Local energies for Rydberg atoms with blockade on an open chain of five sites

The bonds ⟨ij⟩ are 1–2, 2–3, 3–4, 4–5. Each atom is 0 or 1 (excited, at energy δ), and bonded atoms are never both excited. Each allowed flip has amplitude −g. Enclose the lowest eigenvalue E₀ for
  (a) g = 1; δ = 1
  (b) g = 2 on sites 2, 4 and 1 elsewhere; δ = −4 on site 3 and 2 elsewhere
  (c) g = 1; δ = 4

Bounds are rounded outwards (lower ones down, upper ones up). Percentages come from the rounded numbers as printed.

(a) No off-diagonal element is positive, so by Perron–Frobenius some ground state is nonnegative and has every symmetry. Up to the site permutation (1 5)(2 4), the amplitudes (with their weights) are ψ₁ on 00000 (1), ψ₂ on 10000 (2), ψ₃ on 01000 (2), ψ₄ on 00100 (1), ψ₅ on 10100 (2), ψ₆ on 10010 (2), ψ₇ on 10001 (1), ψ₈ on 01010 (1), ψ₉ on 10101 (1). The weight w counts the configurations that share an amplitude. H is symmetric for the squared norm Σ wψ², and ⟨H⟩ = Σ wψ(Hψ)/Σ wψ². On the amplitudes, H acts as
  (Hψ)₁ = −2ψ₂ − 2ψ₃ − ψ₄
  (Hψ)₂ = −ψ₁ + ψ₂ − ψ₅ − ψ₆ − ψ₇
  (Hψ)₃ = −ψ₁ + ψ₃ − ψ₆ − ψ₈
  (Hψ)₄ = −ψ₁ + ψ₄ − 2ψ₅
  (Hψ)₅ = −ψ₂ − ψ₄ + 2ψ₅ − ψ₉
  (Hψ)₆ = −ψ₂ − ψ₃ + 2ψ₆
  (Hψ)₇ = −2ψ₂ + 2ψ₇ − ψ₉
  (Hψ)₈ = −2ψ₃ + 2ψ₈
  (Hψ)₉ = −2ψ₅ − ψ₇ + 3ψ₉
The row sums are −5, −3, −2, −2, −1, 0, −1, 0, 0, so E₀ ≥ −5 (Gershgorin).

For any positive ψ, the lowest level is a weighted average of the entry-by-entry ratios Hψ/ψ, as the overlap of ψ with that nonnegative ground state shows. So the least ratio is a lower bound (Barta), while ⟨H⟩ is an upper bound. ψ = (6, 4, 3, 3, 2, 2, 3, 2, 2) gives Hψ = (−17, −9, −7, −7, −5, −3, −4, −2, −1), with ratios of about −2.83, −2.25, −2.33, −2.33, −2.5, −1.5, −1.33, −1, −0.5. The least gives E₀ ≥ −17/6 ≥ −2.8334, and ⟨H⟩ = (−102 − 72 − 42 − 21 − 20 − 12 − 12 − 4 − 2)/(36 + 32 + 18 + 9 + 8 + 8 + 9 + 4 + 4) = −287/128 ≤ −2.2421.

ψ = (17, 9, 8, 8, 5, 4, 5, 4, 3) gives Hψ = (−42, −22, −17, −19, −10, −9, −11, −8, −6), with ratios of about −2.47, −2.44, −2.125, −2.375, −2, −2.25, −2.2, −2, −2. The least gives E₀ ≥ −42/17 ≥ −2.4706, and ⟨H⟩ = (−714 − 396 − 272 − 152 − 100 − 72 − 55 − 32 − 18)/(289 + 162 + 128 + 64 + 50 + 32 + 25 + 16 + 9) = −1811/775 ≤ −2.3367.

Hence −2.4706 ≤ E₀ ≤ −2.3367, a gap of 5.7% of the trial energy's depth below the best unsymmetrized configuration (at 0). Numerically (uncertified) E₀ ≈ −2.3453, so the lower bound has 94% of the slack.

(b) Now
  (Hψ)₁ = −2ψ₂ − 4ψ₃ − ψ₄
  (Hψ)₂ = −ψ₁ + 2ψ₂ − ψ₅ − 2ψ₆ − ψ₇
  (Hψ)₃ = −2ψ₁ + 2ψ₃ − ψ₆ − 2ψ₈
  (Hψ)₄ = −ψ₁ − 4ψ₄ − 2ψ₅
  (Hψ)₅ = −ψ₂ − ψ₄ − 2ψ₅ − ψ₉
  (Hψ)₆ = −2ψ₂ − ψ₃ + 4ψ₆
  (Hψ)₇ = −2ψ₂ + 4ψ₇ − ψ₉
  (Hψ)₈ = −4ψ₃ + 4ψ₈
  (Hψ)₉ = −2ψ₅ − ψ₇
The row sums are −7, −3, −3, −7, −5, 1, 1, 0, −3, so E₀ ≥ −7.

ψ = (2, 1, 1, 4, 2, 1, 1, 1, 1) gives Hψ = (−10, −5, −5, −22, −10, 1, 1, 0, −5), with ratios −5, −5, −5, −5.5, −5, 1, 1, 0, −5. The least gives E₀ ≥ −11/2 = −5.5, and ⟨H⟩ = (−20 − 10 − 10 − 88 − 40 + 2 + 1 − 5)/(4 + 2 + 2 + 16 + 8 + 2 + 1 + 1 + 1) = −170/37 ≤ −4.5945.

ψ = (5, 2, 2, 14, 6, 1, 1, 1, 3) gives Hψ = (−26, −10, −9, −73, −31, −2, −3, −4, −13), with ratios of about −5.2, −5, −4.5, −5.21, −5.17, −2, −3, −4, −4.33. The least gives E₀ ≥ −73/14 ≥ −5.2143, and ⟨H⟩ = (−130 − 40 − 36 − 1022 − 372 − 4 − 3 − 4 − 39)/(25 + 8 + 8 + 196 + 72 + 2 + 1 + 1 + 9) = −825/161 ≤ −5.1242.

Hence −5.2143 ≤ E₀ ≤ −5.1242, a gap of 8.0% of the trial energy's depth below the best unsymmetrized configuration (at −4). Numerically E₀ ≈ −5.1455, so the lower bound has 76% of the slack.

(c) Now
  (Hψ)₁ = −2ψ₂ − 2ψ₃ − ψ₄
  (Hψ)₂ = −ψ₁ + 4ψ₂ − ψ₅ − ψ₆ − ψ₇
  (Hψ)₃ = −ψ₁ + 4ψ₃ − ψ₆ − ψ₈
  (Hψ)₄ = −ψ₁ + 4ψ₄ − 2ψ₅
  (Hψ)₅ = −ψ₂ − ψ₄ + 8ψ₅ − ψ₉
  (Hψ)₆ = −ψ₂ − ψ₃ + 8ψ₆
  (Hψ)₇ = −2ψ₂ + 8ψ₇ − ψ₉
  (Hψ)₈ = −2ψ₃ + 8ψ₈
  (Hψ)₉ = −2ψ₅ − ψ₇ + 12ψ₉
The row sums are −5, 0, 1, 1, 5, 6, 5, 6, 9, so E₀ ≥ −5.

ψ = (6, 2, 2, 2, 1, 1, 1, 1, 1) gives Hψ = (−10, −1, 0, 0, 3, 4, 3, 4, 9), with ratios of about −1.67, −0.5, 0, 0, 3, 4, 3, 4, 9. The least gives E₀ ≥ −5/3 ≥ −1.6667, and ⟨H⟩ = (−60 − 4 + 6 + 8 + 3 + 4 + 9)/(36 + 8 + 8 + 4 + 2 + 2 + 1 + 1 + 1) = −34/63 ≤ −0.5396.

ψ = (17, 4, 4, 4, 1, 1, 1, 1, 1) gives Hψ = (−20, −4, −3, −3, −1, 0, −1, 0, 9), with ratios of about −1.18, −1, −0.75, −0.75, −1, 0, −1, 0, 9. The least gives E₀ ≥ −20/17 ≥ −1.1765, and ⟨H⟩ = (−340 − 32 − 24 − 12 − 2 − 1 + 9)/(289 + 32 + 32 + 16 + 2 + 2 + 1 + 1 + 1) = −201/188 ≤ −1.0691.

Hence −1.1765 ≤ E₀ ≤ −1.0691, a gap of 10% of the trial energy's depth below the best unsymmetrized configuration (at 0). Numerically E₀ ≈ −1.0966, so the lower bound has 74% of the slack.